Spin conditions in density-matrix bounds: AlSi, (7e, 8o)

The bond length is set to 2.42 Å. H is the Coulomb Hamiltonian of 7 electrons in the 8 natural orbitals of a CASSCF/cc-pVTZ solution, averaged equally over ⁴A₂ and ²A₂, with 10 inner orbitals (6 a₁, 2 b₁, 2 b₂) kept full. This finite model is defined by its integrals in double precision, and its lower bounds say nothing about the continuum.

Orbitals (C2v labels; main atomic weights):
1 (a₁): σ; Si 3s 55%, Al 3s 31%
2 (a₁): mixed σ; Al 3s 45%, Si 3s 31%
3 (a₁): σ; Al 3p 42%, Si 3p 41%
4 (b₁), 5 (b₂): π; Si 3p 73%, Al 3p 25%
6 (a₁): σ*; Al 3p 35%, Si 3p 31%, non-valence 16%
7 (b₁), 8 (b₂): π*; Al 3p 65%, Si 3p 26%

The determinant Φ with occupations |22111000⟩ and unpaired spins up lies at −530.7864 hartree. E is H's lowest quartet eigenvalue, in millihartree (mEh) from there, and −E will be called the correlation energy. How much does each way of imposing the spin tighten the lower bound, and can the bounds order the quartet and the doublet of this H?

Energy bounds are rounded outwards (lower ones down, upper ones up). The gaps and percentages that follow come from the printed numbers.

⟨H⟩ is linear in the one- and two-electron density matrices (the moments), so its minimum under conditions that every state obeys is a lower bound, here certified in interval arithmetic. The minimizing moments are called the optimum. With annihilators a, occupations n = a†a and their total N, ⟨B†B⟩ ≥ 0 for any linear combination B of monomials aa (D), a†a† (Q) or a†a (G). For aaa (T1) or a†aa (T2), the three-electron terms cancel in ⟨B†B + BB†⟩ ≥ 0. T2′ is ⟨B†B + CC†⟩ ≥ 0, where C is of type a†aa and B adds single annihilators to it.

Full CI (352 ⁴A₂ functions) gives a state Ψ with the leading weights |22111000⟩ 0.914, |21111100⟩ 0.015, |21210001⟩ 0.0092, |21201010⟩ 0.0092, |11121010⟩ 0.0054, |11112001⟩ 0.0054 and occupations 1.975, 1.919, 1.014, 0.986, 0.986, 0.037, 0.041, 0.041. Ψ proves E ≤ −54.938 and is numerically exact, so a lower bound's gap to that is its own slack. The lowest doublet (²A₂, led by |22111000⟩ 0.909, |21111100⟩ 0.026) is at most −27.838, the lowest sextet (⁶B₁, led by |21111001⟩ 0.936, |12101011⟩ 0.017) is at most 106.6 and the lowest octet (⁸A₁, led by |11111011⟩ 0.992, |11011111⟩ 0.0071) is at most 350.3.

With only ⟨X(N − 7)⟩ = 0, for X = 1 or a†a, every spin is admitted. ⟨X(S_z − 3/2)⟩ = 0 admits every S ≥ 3/2. ⟨S²⟩ = 15/4 on spin-averaged moments admits mixtures, such as 5/8 doublet and 3/8 sextet (5/8×3/4 + 3/8×35/4 = 15/4). Those trial states give 5/8×(−27.838) + 3/8×106.6 ≈ 22.6, which is above E, so this mixture does no harm. One can also fix ⟨S²⟩ together with any S_z of the quartet. In the top component, S_z = 3/2, which is Ψ's and has 5 ↑ and 2 ↓ electrons, ⟨S₋S₊⟩ = 15/4 − 3/2×5/2 = 0, so ⟨XS₊⟩ = 0 as well.

Lower bounds on E, with gaps over the correlation energy:
imposed | moments | DQG | DQG+T1 | DQG+T1+T2′ | seconds | ⟨S²⟩ at DQG
no spin | 352 | −94.9 (73%) | −81.0 (47%) | −58.27 (6.1%) | 0.1/0.3/2.0 | 3.35
S², averaged | 352 | −92.3 (68%) | −76.2 (39%) | −58.00 (5.6%) | 0.2/0.3/2.1 | 3.75
S_z = 3/2 alone | 876 | −64.87 (18%) | −59.25 (7.8%) | −55.376 (0.80%) | 1.0/1.8/12 | 3.84
S², S_z = 1/2 | 876 | −88.5 (61%) | −73.02 (33%) | −57.50 (4.7%) | 0.9/1.6/10 | 3.75
S², S_z = 3/2, S₊ | 876 | −64.31 (17%) | −59.06 (7.5%) | −55.262 (0.59%) | 0.8/1.6/11 | 3.75

The top component closes 75% of the averaged DQG gap.

With S_z = 3/2 alone, the DQG optimum breaks ⟨XS₊⟩ = 0 for X = a†₃↓a₃↑.
term of XS₊ | Ψ | that optimum
a†₁↑a†₃↓a₃↑a₁↓ | −0.001 | 0.002
a†₂↑a†₃↓a₃↑a₂↓ | −0.001 | −0.002
n₃↓ − n₃↑n₃↓ | 0.013 | 0.030
a†₃↓a†₄↑a₄↓a₃↑ | −0.004 | −0.004
a†₃↓a†₅↑a₅↓a₃↑ | −0.004 | −0.004
a†₃↓a†₆↑a₆↓a₃↑ | −0.001 | −0.002
a†₃↓a†₇↑a₇↓a₃↑ | −0.001 | 0.003
a†₃↓a†₈↑a₈↓a₃↑ | −0.001 | 0.003
sum | 0.000 | 0.026

Even in the top component, the DQG optimum violates T1, for example on orbitals 1 [σ] and 7, 8 [π*]. For B = a₈↑a₇↑a₁↓ (braces are anticommutators), {B†, B} = n₁↓n₇↑n₈↑ + (1−n₁↓)(1−n₇↑)(1−n₈↑) = 1 − n₁↓ − n₇↑ − n₈↑ + n₁↓n₇↑ + n₁↓n₈↑ + n₇↑n₈↑ has the mean 0.012 in Ψ, but −0.008 in that optimum. Alone, this inequality gives E ≥ −64.26, closing 0.5% of the gap.

There too, the DQG optimum violates T2, for example on orbitals 1 [σ], 4, 5 [π] and 7, 8 [π*]. Take B₁ = a†₈↑a₄↑a₁↓ and B₂ = a†₅↑a₇↑a₁↓.
rounded mean of | Ψ | DQG
{B₁†, B₁} = n₁↓n₄↑(1−n₈↑) + (1−n₁↓)(1−n₄↑)n₈↑ = n₈↑ + n₁↓n₄↑ − n₁↓n₈↑ − n₄↑n₈↑ | 0.940 | 0.939
{B₂†, B₂} = n₁↓(1−n₅↑)n₇↑ + (1−n₁↓)n₅↑(1−n₇↑) | 0.016 | 0.004
{B₁†, B₂} = −[n₁↓ + (1−n₁↓)]a†₄↑a†₅↑a₈↑a₇↑ = −a†₄↑a†₅↑a₈↑a₇↑ | 0.070 | 0.089
In the last column the cross term's size exceeds the Cauchy–Schwarz limit √(0.939×0.004) = 0.061. For B = B₁ − 8B₂, ⟨B†B + BB†⟩ = 0.939 + 64×0.004 − 16×0.089 = −0.229, against 0.844 in Ψ. Alone, this 2×2 block gains next to nothing.

With averaged moments, the DQG optimum violates T1, for example on orbitals 5 [π] and 8 [π*]. For B = a₈↑a₅↓a₅↑, {B†, B} = n₅↑n₅↓n₈↑ + (1−n₅↑)(1−n₅↓)(1−n₈↑) = 1 − n₅↑ − n₅↓ − n₈↑ + n₅↑n₅↓ + n₅↑n₈↑ + n₅↓n₈↑ has the mean 0.014 in the averaged Ψ, but −0.009 in that optimum.

The doublet is bounded with averaged moments and ⟨S²⟩ = 3/4. With the top component's bounds and the two trial energies, that encloses its height above the quartet.
conditions | doublet ≥ | at least | at most
DQG | −75.5 | −75.5 − (−54.938) = −20.562 | −27.838 − (−64.31) = 36.472
DQG+T1 | −60.3 | −60.3 − (−54.938) = −5.362 | −27.838 − (−59.06) = 31.222
DQG+T1+T2′ | −31.73 | −31.73 − (−54.938) = 23.208 | −27.838 − (−55.262) = 27.424
DQG+T1+T2′ proves that the quartet is the lower of the two in these orbitals, and the last rung pins the splitting to a width of 4.216, or 16% of the trial energies' difference.